The Neumann gap of a polyomino of 16 squares

· · · A · · ·
· · B C D · ·
E F G H I J K
· L M N · · ·
· O · P · · ·

With ∂ψ/∂n = 0 on the boundary of these 16 unit squares, the continuum −∇² has λ₁ = 0. Bound λ₂. Does the Payne–Weinberger bound for convex regions survive?

Bounds are rounded outwards (lower ones down, upper ones up). Widths come from the printed bounds.

Let m be the mean of ψ on a square. Over adjacent pairs, Σ(m − m′)² ≤ ∫|∇ψ|², and the variance within the squares is at most ∫|∇ψ|²/π². Adding the variances between and within them gives 1/λ₂ ≤ 1/a + 1/π², where a is the gap of the squares' graph Laplacian.

Dropping BG, DI, FL and GM leaves a tree. Join every pair of squares by its path. By Cauchy–Schwarz, 16/a is at most the largest total length of the paths through one link.

link | smaller side | sizes | each side's summed distances to it | total length
HN | LMNOP | 5, 11 | 7, 19 | 5×11 + 11×7 + 5×19 = 227
CH | ABCD | 4, 12 | 3, 24 | 4×12 + 12×3 + 4×24 = 180
MN | LMO | 3, 13 | 3, 31 | 3×13 + 13×3 + 3×31 = 171
GH | EFG | 3, 13 | 3, 25 | 3×13 + 13×3 + 3×25 = 153
HI | IJK | 3, 13 | 3, 25 | 3×13 + 13×3 + 3×25 = 153
LM | LO | 2, 14 | 1, 44 | 2×14 + 14×1 + 2×44 = 130
FG | EF | 2, 14 | 1, 38 | 2×14 + 14×1 + 2×38 = 118
IJ | JK | 2, 14 | 1, 38 | 2×14 + 14×1 + 2×38 = 118
LO | O | 1, 15 | 0, 58 | 15 + 58 = 73
EF | E | 1, 15 | 0, 52 | 15 + 52 = 67
JK | K | 1, 15 | 0, 52 | 15 + 52 = 67
AC | A | 1, 15 | 0, 38 | 15 + 38 = 53
BC | B | 1, 15 | 0, 38 | 15 + 38 = 53
CD | D | 1, 15 | 0, 38 | 15 + 38 = 53
NP | P | 1, 15 | 0, 36 | 15 + 36 = 51

So a ≥ 16/227 and λ₂ ≥ 0.0699. The full Laplacian has the diagonal (1, 2, 4, 2, 1, 3, 4, 4, 3, 2, 1, 3, 3, 3, 1, 1). With 0.21 taken off it, the pivots are 0.790, 1.79, 1.97, 1.28, 0.790, 1.52, 2.35, 2.25, 0.950, 0.737, −0.567, 1.99, 1.73, 2.38, 0.043, 0.054. Only K's is negative, so a > 0.21 and λ₂ ≥ 0.205. From above, try a bilinear ψ with these corner values:

  ·   ·   ·   4   4   ·   ·   ·
  ·   ·  −1   2   5   7   ·   ·
−12 −11  −5   0   5  11  20  23
−12 −11  −8  −3   2  13  20  23
  · −11 −10  −5  −4   ·   ·   ·
  · −12 −12  −5  −5   ·   ·   ·

Summed from A to P, ∫|∇ψ|² = (24 + 154 + 106 + 136 + 6 + 144 + 204 + 204 + 460 + 394 + 54 + 34 + 174 + 166 + 16 + 4)/6 = 380, ∫ψ² = (516 + 112 + 376 + 1828 + 4764 + 2826 + 678 + 138 + 2386 + 9412 + 16668 + 3616 + 1608 + 304 + 4564 + 814)/36 = 8435/6 and ∫ψ = −1/4. Without its mean, ψ gives λ₂ ≤ 0.271. On triangles of diameter h, Crouzeix–Raviart elements with Liu's correction, and conforming linear ones, give these lower and upper bounds:

h | edges | lower | upper | width/upper | time
1 | 109 | 0.222 | 0.272 | 18% | 10 ms
1/2 | 410 | 0.236 | 0.256 | 7.8% | 30 ms
1/4 | 1588 | 0.2420 | 0.2495 | 3.0% | 60 ms
1/8 | 6248 | 0.2442 | 0.2472 | 1.2% | 0.4 s (also bounding λ₃ to λ₆)

The farthest corners are 7 apart across and 1 in height. For a convex region, Payne and Weinberger would give λ₂ ≥ π²/50 = 0.197. Here it happens to hold, since λ₂ ≥ 0.2442.